Ar¹⁶⁺ in a plasma of screening length 25/9

In atomic units and in the continuum, two electrons around a fixed nucleus have H = Σ (pᵢ²/2 − 18y(rᵢ)) + Σ y(rᵢⱼ), with y = e^(−0.36r)/r and one pair. Bound the lowest energy E.

Final and intermediate bounds are rounded outwards (lower ones down, upper ones up). Gaps come from the printed bounds.

1. Hulthén's potential. The s levels of Hulthén's −18δ/(e^(δr) − 1) are −(18/k − kδ/2)₊²/2, for k = 1, 2, …. The same formula with k > ℓ bounds the others, as lowering the centrifugal 1/r² to δ²/(4 sinh²(δr/2)) keeps it solvable. With δ = 0.36 that potential lies below −18y, so without repulsion E ≥ −2·17.82²/2 ≥ −317.56.
δ = 0.72 fits better: with x = 0.36r, y exceeds δ/(e^(δr) − 1) by 0.36e^(−x)(1/x − 1/sinh x) ≤ 0.36x·e^(−x)/6 < 0.36/16. That costs at most 0.405 a particle, and E ≥ −2·(17.64²/2 + 0.405) ≥ −311.98.

2. Bazley's projection. That potential's ground state is (e^(−17.64r) − e^(−18.36r))/r, at −155.5848, and everything else lies at least 121.3056 higher. In it
⟨e^(0.36r)⟩ = (1/34.92 − 2/35.64 + 1/36.36)/(1/35.28 − 2/36 + 1/36.72) ≤ 1.031,
⟨r·e^(0.36r)⟩ = (1/34.92² − 2/35.64² + 1/36.36²)/(1/35.28 − 2/36 + 1/36.72) ≤ 0.08678.
As 1/y(r₁₂) ≤ (r₁ + r₂)e^(0.36(r₁ + r₂)), Cauchy–Schwarz makes y(r₁₂) at least 1/(2·1.031·0.08678) ≥ 5.588 times the projector on two such orbitals. With n particles in the orbital, the extra energy is at least 5.588 (n = 2), 121.3056 (n = 1) or 2·121.3056 (n = 0). So E ≥ −311.98 + 5.588 ≥ −306.40.

3. Trial states. In e^(−18r), ⟨y(r)⟩ = 4·18³/36.36² ≥ 17.6453. The distance u = r₁₂ has the density (2916u² + 104976u³ + 1259712u⁴)e^(−36u), so ⟨y(r₁₂)⟩ = 18³/(2·36.36²) + 2·18⁴/36.36³ + 4·18⁵/36.36⁴ ≤ 10.898. Hence E ≤ 2·(18²/2 − 18·17.6453) + 10.898 ≤ −300.33.
In e^(−17.7r), ⟨y(r)⟩ = 4·17.7³/35.76² ≥ 17.3454 and ⟨y(r₁₂)⟩ = 17.7³/(2·35.76²) + 2·17.7⁴/35.76³ + 4·17.7⁵/35.76⁴ ≤ 10.711. Hence E ≤ 2·(17.7²/2 − 18·17.3454) + 10.711 ≤ −300.43.

Result: −306.40 ≤ E ≤ −300.43. Relative to the trial state's total binding, 300.43, the gaps are 5.7% (δ = 0.36), 3.8% (δ = 0.72) and 2.0% (Bazley). With one particle fewer the energy is at least −(155.5848 + 0.405) ≥ −155.99, so the last one is bound by at least 144.44.

Second case. Two electrons around a fixed nucleus have H = Σ (pᵢ²/2 − 18y(rᵢ)) + Σ y(rᵢⱼ), with y = e^(−0.9r)/r and one pair.

1. Hulthén's potential. With δ = 0.9 that potential lies below −18y, so without repulsion E ≥ −2·17.55²/2 ≥ −308.01.
δ = 1.8 fits better: with x = 0.9r, y exceeds δ/(e^(δr) − 1) by 0.9e^(−x)(1/x − 1/sinh x) ≤ 0.9x·e^(−x)/6 < 0.9/16. That costs at most 1.013 a particle, and E ≥ −2·(17.1²/2 + 1.013) ≥ −294.44.

2. Bazley's projection. That potential's ground state is (e^(−17.1r) − e^(−18.9r))/r, at −146.205, and everything else lies at least 120.285 higher. In it
⟨e^(0.9r)⟩ = (1/33.3 − 2/35.1 + 1/36.9)/(1/34.2 − 2/36 + 1/37.8) ≤ 1.080,
⟨r·e^(0.9r)⟩ = (1/33.3² − 2/35.1² + 1/36.9²)/(1/34.2 − 2/36 + 1/37.8) ≤ 0.09239.
As 1/y(r₁₂) ≤ (r₁ + r₂)e^(0.9(r₁ + r₂)), Cauchy–Schwarz makes y(r₁₂) at least 1/(2·1.080·0.09239) ≥ 5.010 times the projector on two such orbitals. With n particles in the orbital, the extra energy is at least 5.010 (n = 2), 120.285 (n = 1) or 2·120.285 (n = 0). So E ≥ −294.44 + 5.010 = −289.43.

3. Trial states. In e^(−18r), ⟨y(r)⟩ = 4·18³/36.9² ≥ 17.1326. The distance u = r₁₂ has the density (2916u² + 104976u³ + 1259712u⁴)e^(−36u), so ⟨y(r₁₂)⟩ = 18³/(2·36.9²) + 2·18⁴/36.9³ + 4·18⁵/36.9⁴ ≤ 10.398. Hence E ≤ 2·(18²/2 − 18·17.1326) + 10.398 ≤ −282.37.
In e^(−17.7r), ⟨y(r)⟩ = 4·17.7³/36.3² ≥ 16.8331 and ⟨y(r₁₂)⟩ = 17.7³/(2·36.3²) + 2·17.7⁴/36.3³ + 4·17.7⁵/36.3⁴ ≤ 10.211. Hence E ≤ 2·(17.7²/2 − 18·16.8331) + 10.211 ≤ −282.49.

Result: −289.43 ≤ E ≤ −282.49. Relative to the trial state's total binding, 282.49, the gaps are 9.0% (δ = 0.9), 4.2% (δ = 1.8) and 2.5% (Bazley). With one particle fewer the energy is at least −(146.205 + 1.013) ≥ −147.22, so the last one is bound by at least 135.27.

Third case. Two electrons around a fixed nucleus have H = Σ (pᵢ²/2 − 18y(rᵢ)) + Σ y(rᵢⱼ), with y = e^(−1.8r)/r and one pair.

1. Hulthén's potential. With δ = 1.8 that potential lies below −18y, so without repulsion E ≥ −2·17.1²/2 = −292.41.
δ = 3.6 fits better: with x = 1.8r, y exceeds δ/(e^(δr) − 1) by 1.8e^(−x)(1/x − 1/sinh x) ≤ 1.8x·e^(−x)/6 < 1.8/16. That costs at most 2.025 a particle, and E ≥ −2·(16.2²/2 + 2.025) = −266.49.

2. Bazley's projection. That potential's ground state is (e^(−16.2r) − e^(−19.8r))/r, at −131.22, and everything else lies at least 116.64 higher. In it
⟨e^(1.8r)⟩ = (1/30.6 − 2/34.2 + 1/37.8)/(1/32.4 − 2/36 + 1/39.6) ≤ 1.168,
⟨r·e^(1.8r)⟩ = (1/30.6² − 2/34.2² + 1/37.8²)/(1/32.4 − 2/36 + 1/39.6) ≤ 0.1032.
As 1/y(r₁₂) ≤ (r₁ + r₂)e^(1.8(r₁ + r₂)), Cauchy–Schwarz makes y(r₁₂) at least 1/(2·1.168·0.1032) ≥ 4.148 times the projector on two such orbitals. With n particles in the orbital, the extra energy is at least 4.148 (n = 2), 116.64 (n = 1) or 2·116.64 (n = 0). So E ≥ −266.49 + 4.148 ≥ −262.35.

3. Trial states. In e^(−18r), ⟨y(r)⟩ = 4·18³/37.8² ≥ 16.3265. The distance u = r₁₂ has the density (2916u² + 104976u³ + 1259712u⁴)e^(−36u), so ⟨y(r₁₂)⟩ = 18³/(2·37.8²) + 2·18⁴/37.8³ + 4·18⁵/37.8⁴ ≤ 9.6303. Hence E ≤ 2·(18²/2 − 18·16.3265) + 9.6303 ≤ −254.12.
In e^(−17.6r), ⟨y(r)⟩ = 4·17.6³/37² ≥ 15.9292 and ⟨y(r₁₂)⟩ = 17.6³/(2·37²) + 2·17.6⁴/37³ + 4·17.6⁵/37⁴ ≤ 9.3840. Hence E ≤ 2·(17.6²/2 − 18·15.9292) + 9.3840 ≤ −254.30.

Result: −262.35 ≤ E ≤ −254.30. Relative to the trial state's total binding, 254.30, the gaps are 15.0% (δ = 1.8), 4.8% (δ = 3.6) and 3.2% (Bazley). With one particle fewer the energy is at least −(131.22 + 2.025) ≥ −133.25, so the last one is bound by at least 121.05.